Casimir bounds for a Heisenberg magnet in a field on the infinite edge-decorated cubic lattice

Site i has spin sᵢ and spin vector Sᵢ (ħ = 1), for which its name also stands. Letters name the sites of a cell, subscripts give the cell's coordinates, and H is the sum of h over all translations. Enclose the ground-state energy per cell, e₀, for
  (a) h = −a₀₀₀·b₀₀₀ − a₀₀₀·c₀₀₀ − a₀₀₀·d₀₀₀ + 3a₁₀₀·b₀₀₀ + 3a₀₁₀·c₀₀₀ + 3a₀₀₁·d₀₀₀ − 3(a₀₀₀ᶻ + b₀₀₀ᶻ + c₀₀₀ᶻ + d₀₀₀ᶻ), with all spins 1/2
  (b) h = a₀₀₀·b₀₀₀ + a₀₀₀·c₀₀₀ + a₀₀₀·d₀₀₀ + 2a₁₀₀·b₀₀₀ + 2a₀₁₀·c₀₀₀ + 2a₀₀₁·d₀₀₀ − 6(a₀₀₀ᶻ + b₀₀₀ᶻ + c₀₀₀ᶻ + d₀₀₀ᶻ), with all spins 1

(a) Giving each term its own lowest eigenvalue, e₀ ≥ −27/2. Larger blocks can do better, and the addition of angular momenta solves some of them. Translates of a term count as the same term.

If the spins of two groups of sites add up to p ≥ q, the scalar product of their spin vectors is at least −q(p + 1). Two groups of sites whose spins add up to p and q have, at total spin S, a scalar product of at least [S(S+1) − p(p+1) − q(q+1)]/2. When a block's field μ equals one of its allowed values of S, S(S+1)/2 − μS is least there. Allowing single bonds to take shares of the field, write h as the sum of the left sides in
  −a₀₀₀·b₀₀₀ ≥ −1/4
  −a₀₀₀·c₀₀₀ ≥ −1/4
  −a₀₀₀·d₀₀₀ ≥ −1/4
  3(−b₀₀₀ᶻ) ≥ −3/2
  3(−c₀₀₀ᶻ) ≥ −3/2
  3[a₀₀₁·d₀₀₀ − (d₀₀₀ + a₀₀₁)ᶻ] ≥ 3[(2 − 2·(3/4))/2 − 1] = −9/4
  3a₀₁₀·c₀₀₀ ≥ −3·(1/2)·(3/2) = −9/4
  3a₁₀₀·b₀₀₀ ≥ −9/4
So e₀ ≥ −21/2 = −10.5.

Allowing stars (a site with some of its neighbours), write h as the sum of the left sides in
  −a₀₀₀·b₀₀₀ ≥ −1/4
  −a₀₀₀·c₀₀₀ ≥ −1/4
  −a₀₀₀·d₀₀₀ ≥ −1/4
  (3/2)a₁₁₁·(d₁₁₀ + c₁₀₁ + b₀₁₁) ≥ −(3/2)·(1/2)·(5/2) = −15/8
  (3/2)[a₁₁₁·(d₁₁₀ + c₁₀₁ + b₀₁₁) − 2(d₁₁₀ + c₁₀₁ + b₀₁₁ + a₁₁₁)ᶻ] ≥ (3/2)[(6 − 3/4 − 15/4)/2 − 4] = −39/8
The shared terms add up: 3/2 + 3/2 = 3 for a₀₀₁·d₀₀₀, a₀₁₀·c₀₀₀, a₁₀₀·b₀₀₀; −(3/2)·2 = −3 for a₀₀₀ᶻ, d₀₀₀ᶻ, c₀₀₀ᶻ, b₀₀₀ᶻ. So e₀ ≥ −15/2 = −7.5.

For an upper bound, take the state, repeated in every cell, with
  d₁₁₀ + c₁₀₁ + b₀₁₁ (spin 3/2) and a₁₁₁ coupled to spin 1 up, with scalar product −5/4 and ⟨d₁₁₀ᶻ⟩ = ⟨c₁₀₁ᶻ⟩ = ⟨b₀₁₁ᶻ⟩ = 5/12, ⟨a₁₁₁ᶻ⟩ = −1/4
In a group of sites at its largest spin p, Sᵢ acts as sᵢ/p times the group's spin, and an inner bond gives sᵢsⱼ. The moments follow from a rule: if spins p and q are coupled to total spin S with Sᶻ = S, the first has the mean z component [S(S+1) + p(p+1) − q(q+1)]/(2S + 2). A bond between separate factors of the state gives ⟨Sᵢᶻ⟩⟨Sⱼᶻ⟩. This gives ⟨h⟩ = −(−1/4)·(5/12) − (−1/4)·(5/12) − (−1/4)·(5/12) + 3·(−5/12) + 3·(−5/12) + 3·(−5/12) − 3 = −103/16 = −6.4375.

Hence −7.5 ≤ e₀ ≤ −6.4375, a gap of 17% of the trial energy's depth below the spectrum's mean (at 0).

(b) Term by term, e₀ ≥ −42.

Allowing single bonds to take shares of the field, write h as the sum of the left sides in
  4(−b₀₀₀ᶻ) ≥ −4
  4(−c₀₀₀ᶻ) ≥ −4
  4(−d₀₀₀ᶻ) ≥ −4
  a₀₀₁·d₀₀₀ ≥ −1·2 = −2
  a₀₀₁·d₀₀₀ − (d₀₀₀ + a₀₀₁)ᶻ ≥ (2 − 2·2)/2 − 1 = −2
  2[a₀₁₀·c₀₀₀ − (c₀₀₀ + a₀₁₀)ᶻ] ≥ 2[(2 − 2·2)/2 − 1] = −4
  2[a₁₀₀·b₀₀₀ − (b₀₀₀ + a₁₀₀)ᶻ] ≥ −4
  a₀₀₀·b₀₀₀ ≥ −2
  a₀₀₀·c₀₀₀ ≥ −2
  a₀₀₀·d₀₀₀ − (a₀₀₀ + d₀₀₀)ᶻ ≥ −2
Here −4 − 2 = −6 for b₀₀₀ᶻ, c₀₀₀ᶻ; −4 − 1 − 1 = −6 for d₀₀₀ᶻ; 1 + 1 = 2 for a₀₀₁·d₀₀₀; −1 − 2 − 2 − 1 = −6 for a₀₀₀ᶻ. So e₀ ≥ −30.

Allowing stars, write h as the sum of the left sides in
  (1/2)[a₁₁₁·(d₁₁₀ + c₁₀₁ + b₀₁₁) − 3(d₁₁₀ + c₁₀₁ + b₀₁₁ + a₁₁₁)ᶻ] ≥ (1/2)[(12 − 2 − 12)/2 − 9] = −5
  (1/2)[a₀₁₁·(d₀₁₀ + c₀₀₁ + c₀₁₁) − 3(d₀₁₀ + c₀₀₁ + a₀₁₁ + c₀₁₁)ᶻ] ≥ −5
  (1/2)[a₁₀₁·(d₁₀₀ + b₀₀₁ + d₁₀₁) − 3(d₁₀₀ + b₀₀₁ + a₁₀₁ + d₁₀₁)ᶻ] ≥ −5
  (1/2)[a₁₁₀·(c₁₀₀ + b₀₁₀ + b₁₁₀) − 3(c₁₀₀ + b₀₁₀ + a₁₁₀ + b₁₁₀)ᶻ] ≥ −5
  (1/2)a₁₁₁·(d₁₁₀ + c₁₀₁ + b₀₁₁ + b₁₁₁ + c₁₁₁ + d₁₁₁) ≥ −(1/2)·1·7 = −7/2
Here 1/2 + 1/2 + 1/2 + 1/2 = 2 for a₀₀₁·d₀₀₀, a₀₁₀·c₀₀₀, a₁₀₀·b₀₀₀; −(1/2)·3 − (1/2)·3 − (1/2)·3 − (1/2)·3 = −6 for a₀₀₀ᶻ; −(1/2)·3 − (1/2)·3 − (1/2)·6 = −6 for d₀₀₀ᶻ, b₀₀₀ᶻ; −(1/2)·3 − (1/2)·6 − (1/2)·3 = −6 for c₀₀₀ᶻ; 1/2 + 1/2 = 1 for a₀₀₀·c₀₀₀, a₀₀₀·d₀₀₀, a₀₀₀·b₀₀₀. So e₀ ≥ −47/2 = −23.5.

For an upper bound, take the state, repeated in every cell, with
  a₀₀₀ᶻ = −1, b₀₀₀ᶻ = c₀₀₀ᶻ = d₀₀₀ᶻ = 1
This gives ⟨h⟩ = −1 − 1 − 1 + 2·(−1) + 2·(−1) + 2·(−1) − 6·2 = −21.

Hence −23.5 ≤ e₀ ≤ −21, a gap of 12% of the trial energy's depth below the spectrum's mean (at 0).